Sobolev-type inequalities for a quartic-plus-sextic potential in three dimensions

(a) A particle in three dimensions has H = −∇² + V with V = r⁶ + r⁴/4 (ħ²/2m = 1). E₀ is its lowest energy. Bound E₀ from below by integrals over the classically allowed region.
(b) As in (a), with V = 4r⁶ + r⁴/4.

Bounds are rounded outwards (lower ones down, upper ones up), and integrals are rounded up. Gaps and percentages come from the rounded numbers as printed.

(a) The ground state has no node, so work among radial states. Here ∇²ψ = ψ″ + 2ψ′/r, with weight r².

On the line, a well −v binds with energy at most κ², where κ^(2p − 1) = Cₚ∫vᵖ, C₁ = 1/2, C₂ = 3/16 and C₃ = 5/36 (Keller's sharp form of Sobolev's inequality). In the variable ln r, H ≥ μ says that the well r²(μ − V) binds with κ ≤ 1/2. V increases, so for μ = V(R) it is enough that Cₚ∫r^(2p − 1)(μ − V)ᵖ dr over (0, R) is at most (1/2)^(2p − 1).

With r = Rs, μ − V = a(1 − s⁶) + b(1 − s⁴), where a = R⁶ and b = R⁴/4. Let Iₚ = ∫r^(2p − 1)(μ − V)ᵖ over (0, R).

I₁ = R²(3a/8 + b/3) = 3R⁸/8 + R⁶/12. At R = 1.1, with each term rounded up, that is at most 0.8039 + 0.1477 = 0.9516, within the allowed 1, so E₀ ≥ 1.1⁶ + (1/4)·1.1⁴ > 2.13.

I₂ = R⁴(9a²/80 + 27ab/140 + b²/12) = 9R¹⁶/80 + 27R¹⁴/560 + R¹²/192. At R = 1.09, with each term rounded up, that is at most 0.4467 + 0.1612 + 0.0147 = 0.6226, within the allowed 2/3, so E₀ ≥ 1.09⁶ + (1/4)·1.09⁴ > 2.02.

I₃ = R⁶(a³/24 + 139a²b/1320 + 5ab²/56 + 8b³/315) = R²⁴/24 + 139R²²/5280 + 5R²⁰/896 + R¹⁸/2520. At R = 1.04, with each term rounded up, that is at most 0.1069 + 0.0624 + 0.0123 + 0.0009 = 0.1825, within the allowed 9/40, so E₀ ≥ 1.04⁶ + (1/4)·1.04⁴ > 1.55.

Upper bound. The mean energy of any trial state is at least E₀. The state ψ = e^(−ar²/2) has ⟨rⁿ⁺²⟩/⟨rⁿ⟩ = (n + 3)/(2a), and kinetic energy 3a/2. So ⟨H⟩ = 3a/2 + 105/(8a³) + 15/(16a²), which has a minimum near a = 2.32, and a = 5/2 gives E₀ ≤ 15/4 + 21/25 + 3/20 = 237/50 = 4.74.

A more flexible state does better. Take ψ = (1 + 7r²/4)φ with φ = e^(−7r²/4), so that ψ′/φ = −49r³/8. Averaging over the normalized φ², ⟨rⁿ⁺²⟩/⟨rⁿ⟩ = (n + 3)/7, so ⟨r²⟩ = 3/7, ⟨r⁴⟩ = 15/49, ⟨r⁶⟩ = 15/49, ⟨r⁸⟩ = 135/343 and ⟨r¹⁰⟩ = 1485/2401. Then
  norm = ⟨49r⁴/16 + 7r²/2 + 1⟩ = 15/16 + 3/2 + 1 = 55/16
  kinetic = ⟨2401r⁶/64⟩ = 735/64
  potential = ⟨49r¹⁰/16 + 273r⁸/64 + 15r⁶/8 + r⁴/4⟩ = 1485/784 + 5265/3136 + 225/392 + 15/196 = 13245/3136
and E₀ ≤ (735/64 + 13245/3136)/(55/16) = 2463/539 < 4.57.

So 2.13 ≤ E₀ ≤ 4.57, a gap of 54% of the zero-point energy. Numerically (uncertified) E₀ ≈ 4.527. On the same scale the lower bounds 2.13, 2.02 and 1.55 miss it by 53%, 55% and 66%, and the upper bounds 4.74 and 4.57 by 4.7% and 0.95%.

(b) With r = Rs, μ − V = a(1 − s⁶) + b(1 − s⁴), where a = 4R⁶ and b = R⁴/4.

I₁ = R²(3a/8 + b/3) = 3R⁸/2 + R⁶/12. At R = 0.94, with each term rounded up, that is at most 0.9144 + 0.0575 = 0.9719, within the allowed 1, so E₀ ≥ 4·0.94⁶ + (1/4)·0.94⁴ > 2.954.

I₂ = R⁴(9a²/80 + 27ab/140 + b²/12) = 9R¹⁶/5 + 27R¹⁴/140 + R¹²/192. At R = 0.93, with each term rounded up, that is at most 0.5637 + 0.0699 + 0.0022 = 0.6358, within the allowed 2/3, so E₀ ≥ 4·0.93⁶ + (1/4)·0.93⁴ > 2.774.

I₃ = R⁶(a³/24 + 139a²b/1320 + 5ab²/56 + 8b³/315) = 8R²⁴/3 + 139R²²/330 + 5R²⁰/224 + R¹⁸/2520. At R = 0.89, with each term rounded up, that is at most 0.1627 + 0.0325 + 0.0022 + 0.0001 = 0.1975, within the allowed 9/40, so E₀ ≥ 4·0.89⁶ + (1/4)·0.89⁴ > 2.144.

Upper bound. The state ψ = e^(−ar²/2) has ⟨rⁿ⁺²⟩/⟨rⁿ⟩ = (n + 3)/(2a), and kinetic energy 3a/2. So ⟨H⟩ = 3a/2 + 105/(2a³) + 15/(16a²), which has a minimum near a = 3.23, and a = 3 gives E₀ ≤ 9/2 + 35/18 + 5/48 = 943/144 < 6.549.

A more flexible state does better. Take ψ = (1 + 3r²/2)φ with φ = e^(−9r²/4), so that ψ′/φ = −27r³/4 − 3r/2. Averaging over the normalized φ², ⟨rⁿ⁺²⟩/⟨rⁿ⟩ = (n + 3)/9, so ⟨r²⟩ = 1/3, ⟨r⁴⟩ = 5/27, ⟨r⁶⟩ = 35/243, ⟨r⁸⟩ = 35/243 and ⟨r¹⁰⟩ = 385/2187. Then
  norm = ⟨9r⁴/4 + 3r² + 1⟩ = 5/12 + 1 + 1 = 29/12
  kinetic = ⟨729r⁶/16 + 81r⁴/4 + 9r²/4⟩ = 105/16 + 15/4 + 3/4 = 177/16
  potential = ⟨9r¹⁰ + 201r⁸/16 + 19r⁶/4 + r⁴/4⟩ = 385/243 + 2345/1296 + 665/972 + 5/108 = 5345/1296
and E₀ ≤ (177/16 + 5345/1296)/(29/12) = 9841/1566 < 6.285.

So 2.954 ≤ E₀ ≤ 6.285, a gap of 53% of the zero-point energy. Numerically (uncertified) E₀ ≈ 6.2319. On the same scale the lower bounds 2.954, 2.774 and 2.144 miss it by 53%, 55% and 66%, and the upper bounds 6.549 and 6.285 by 5.1% and 0.85%.